Where Temple's bound loses for ¹A₁, ³A₁ and ³E in He₂H₃⁵⁺ (centred tetrahedron, R = 1.5 bohr)

Two electrons move in the continuum around fixed nuclei: He(2), H(1), H(2) and H(3) form a regular tetrahedron, at a distance R from He(1) at its centre, where R = 1.5. In atomic units Ĥ = h₁ + h₂ + 1/r₁₂, with h = −∇²/2 − 2/r_He(1) − 2/r_He(2) − 1/r_H(1) − 1/r_H(2) − 1/r_H(3). Energies omit the nuclear repulsion, 3·2/1.5 + 4/1.5 + 3·1/2.4495 + 3·2/2.4495 ≈ 10.341. The point group is C3v, with He(1) at (0, 0, 0.21), He(2) at (0, 0, −1.29) and H(1) at (1.41, 0, 0.71) and the others placed by symmetry. In each of the sectors ¹A₁ (totally symmetric), ³A₁ and ³E (transforming like x), the levels are E₀ ≤ E₁ ≤ …, with each multiplet counted once. How is a trial function's residual spread over kinetic energy, and what does weighting it gain?

Bounds are rounded outwards (lower ones and ρ down, upper ones up), and gaps and percentages come from the printed numbers. Gaps, w and w·m are rounded up, and shares of ‖r‖² down.

Certified lower bounds on the levels of h include −5.401 (1a₁), −4.322 (2a₁), −3.328 (1e), −2.985 (3a₁), −2.499 (4a₁) and −2.397 (2e). Their sums bound the levels of Ĥ, as the repulsion is positive. Bazley's projection, 1/r₁₂ ≥ (Q r₁₂ Q)⁻¹ with Q spanned by the pairs of 31 orbitals, restores part of it:

sector | some low configurations without repulsion | Bazley's E₀ ≥ | Bazley's E₁ ≥
¹A₁ | (1a₁)² −10.802, 1a₁ 2a₁ −9.723, (2a₁)² −8.644 | −9.815 | −8.828
³A₁ | 1a₁ 2a₁ −9.723, 1a₁ 3a₁ −8.386, 1a₁ 4a₁ −7.900 | −9.108 | −7.831
³E | 1a₁ 1e −8.729, 1a₁ 2e −7.798, 2a₁ 1e −7.650 | −8.132 | −7.282

For a normalized ψ of K symmetrized correlated Gaussians, λ = ⟨Ĥ⟩ is an upper bound and r = (Ĥ − λ)ψ is the residual. If λ < ρ ≤ E₁, then (Ĥ − E₀)(Ĥ − ρ) ≥ 0, which gives Temple's E₀ ≥ λ − ‖r‖²/(ρ − λ). Even with half its kinetic energy, h is certified to stay above −8. So with T the electrons' kinetic energy and any s > 0, Ĥ + c ≥ (T + s)/2 for c = 16 + s/2. Dividing the product by Ĥ + c discounts the residual's short wavelengths, and gives the weighted bound E₀ ≥ λ − μ(ρ + c)/(ρ − λ) for a certified μ ≥ 2⟨r|(T + s)⁻¹|r⟩. Both norms are rounded up far enough to cover the rounding of λ.

Both norms come from m(t) = ⟨r|exp(−tT)|r⟩, in which kinetic energies above about 1/t are damped: ‖r‖² = m(0), and μ must be at least 2∫exp(−st)m(t)dt over t > 0. That integrand is convex, so trapezoids overestimate it, and any μ ≥ Σ w·m will do. The weight w is exp(−st) times the lengths of the intervals beside t, with 2/s for the unbounded one. Each sector's first table has m for several bases, and that sum for the largest, all rounded up. Its second compares some smaller bases' gaps with their error, estimated by the height δ of their λ above the best one.

¹A₁ has ρ = −8.828, s = 2 and c = 17:

t | m, K = 8 | m, K = 32 | m, K = 128 | w | w·m
0 | 5.24 | 1.62 | 0.240 | 2.00×10⁻⁵ | 4.80×10⁻⁶
2×10⁻⁵ | not computed | not computed | 0.0244 | 0.000100 | 2.44×10⁻⁶
0.0001 | not computed | 0.540 | 0.00769 | 0.000480 | 3.70×10⁻⁶
0.0005 | not computed | 0.204 | 0.00237 | 0.00190 | 4.51×10⁻⁶
0.002 | 1.42 | 0.0829 | 0.000890 | 0.00947 | 8.43×10⁻⁶
0.01 | 0.469 | 0.0227 | 0.000262 | 0.0471 | 1.24×10⁻⁵
0.05 | 0.128 | 0.00427 | 5.18×10⁻⁵ | 0.172 | 8.91×10⁻⁶
0.2 | 0.0215 | 0.000608 | 6.82×10⁻⁶ | 0.637 | 4.35×10⁻⁶
1 | 0.00210 | 5.25×10⁻⁵ | 2.92×10⁻⁷ | 0.244 | 7.13×10⁻⁸

The sum is at most 4.97×10⁻⁵. With μ = 4.97×10⁻⁵ and λ = −9.745418 the gap is 4.97×10⁻⁵·8.172/0.917418 ≤ 0.000443, against Temple's 0.240/0.917418 ≤ 0.262. So E₀ ∈ [−9.745861, −9.745418].

K | λ | δ | ‖r‖² | μ | Temple gap/δ | weighted gap/δ
1 | −9.187 | 0.558 | 8.57 | 0.769 | 43 | 31
2 | −9.440 | 0.305 | 7.59 | 0.341 | 41 | 15
4 | −9.633 | 0.112 | 7.62 | 0.223 | 85 | 20
8 | −9.709 | 0.0364 | 5.24 | 0.0827 | 163 | 21
32 | −9.7439 | 0.00152 | 1.62 | 0.00380 | 1164 | 22

³A₁ has ρ = −7.831, s = 5 and c = 18.5:

t | m, K = 8 | m, K = 32 | m, K = 128 | w | w·m
0 | 5.75 | 1.79 | 0.283 | 5.00×10⁻⁶ | 1.42×10⁻⁶
5×10⁻⁶ | not computed | not computed | 0.0458 | 2.00×10⁻⁵ | 9.16×10⁻⁷
2×10⁻⁵ | not computed | not computed | 0.0168 | 9.50×10⁻⁵ | 1.60×10⁻⁶
0.0001 | not computed | 0.483 | 0.00591 | 0.000480 | 2.84×10⁻⁶
0.0005 | 2.74 | 0.130 | 0.00192 | 0.00190 | 3.65×10⁻⁶
0.002 | 1.27 | 0.0483 | 0.000657 | 0.00941 | 6.19×10⁻⁶
0.01 | 0.338 | 0.0140 | 0.000182 | 0.0457 | 8.32×10⁻⁶
0.05 | 0.0884 | 0.00307 | 3.54×10⁻⁵ | 0.148 | 5.24×10⁻⁶
0.2 | 0.0156 | 0.000459 | 4.48×10⁻⁶ | 0.203 | 9.10×10⁻⁷

The sum is at most 3.11×10⁻⁵. With μ = 3.11×10⁻⁵ and λ = −9.085592 the gap is 3.11×10⁻⁵·10.669/1.254592 ≤ 0.000265, against Temple's 0.283/1.254592 ≤ 0.226. So E₀ ∈ [−9.085857, −9.085592].

K | λ | δ | ‖r‖² | μ | Temple gap/δ | weighted gap/δ
1 | −8.484 | 0.602 | 10.5 | 0.730 | 27 | 20
2 | −8.732 | 0.354 | 10.8 | 0.489 | 34 | 16
4 | −8.988 | 0.0976 | 8.32 | 0.156 | 74 | 15
8 | −9.055 | 0.0306 | 5.75 | 0.0519 | 154 | 15
32 | −9.0845 | 0.00109 | 1.79 | 0.00231 | 1310 | 18

³E has ρ = −7.282, s = 5 and c = 18.5:

t | m, K = 8 | m, K = 32 | m, K = 128 | w | w·m
0 | 2.97 | 1.05 | 0.214 | 2.00×10⁻⁵ | 4.28×10⁻⁶
2×10⁻⁵ | not computed | not computed | 0.0360 | 0.000100 | 3.60×10⁻⁶
0.0001 | not computed | not computed | 0.0142 | 0.000480 | 6.82×10⁻⁶
0.0005 | not computed | 0.151 | 0.00486 | 0.00190 | 9.24×10⁻⁶
0.002 | 0.841 | 0.0639 | 0.00191 | 0.00941 | 1.80×10⁻⁵
0.01 | 0.292 | 0.0237 | 0.000583 | 0.0457 | 2.67×10⁻⁵
0.05 | 0.0916 | 0.00599 | 0.000146 | 0.148 | 2.17×10⁻⁵
0.2 | 0.0191 | 0.000999 | 2.23×10⁻⁵ | 0.203 | 4.53×10⁻⁶

The sum is at most 9.49×10⁻⁵. With μ = 9.49×10⁻⁵ and λ = −8.10593 the gap is 9.49×10⁻⁵·11.218/0.82393 ≤ 0.00130, against Temple's 0.214/0.82393 ≤ 0.260. So E₀ ∈ [−8.10723, −8.10593].

K | λ | δ | ‖r‖² | μ | Temple gap/δ | weighted gap/δ
1 | −7.695 | 0.411 | 4.83 | 0.405 | 28 | 27
2 | −7.904 | 0.202 | 4.90 | 0.189 | 39 | 17
4 | −8.016 | 0.0899 | 4.71 | 0.138 | 71 | 23
8 | −8.076 | 0.0299 | 2.97 | 0.0450 | 125 | 21

At most 2.72 m(t) of ‖r‖² can lie at kinetic energies T < 1/t, so the rest lies higher. That share is shown for the largest basis, using a lower bound on its ‖r‖². The table also gives the factors by which the error and the two norms fall as K grows, and the enclosure's width relative to the ionization energy (the ion's ground energy, from a separate trial function, less this level's upper bound: −5.398 + 9.745 = 4.347 for ¹A₁, −5.398 + 9.085 = 3.687 for ³A₁, −5.398 + 8.105 = 2.707 for ³E).

sector | share of ‖r‖² | K | δ falls by | μ by | ‖r‖² by | width | seconds for the largest basis
¹A₁ | 1 − 2.72·0.0244/0.239 ≥ 72% at T > 50000 | 4 → 32 | 74 | 59 | 4.7 | 0.010% | 42
³A₁ | 1 − 2.72·0.0168/0.282 ≥ 83% at T > 50000 | 4 → 32 | 90 | 68 | 4.6 | 0.0072% | 44
³E | 1 − 2.72·0.0142/0.213 ≥ 81% at T > 10000 | 2 → 8 | 6.8 | 4.2 | 1.6 | 0.048% | 45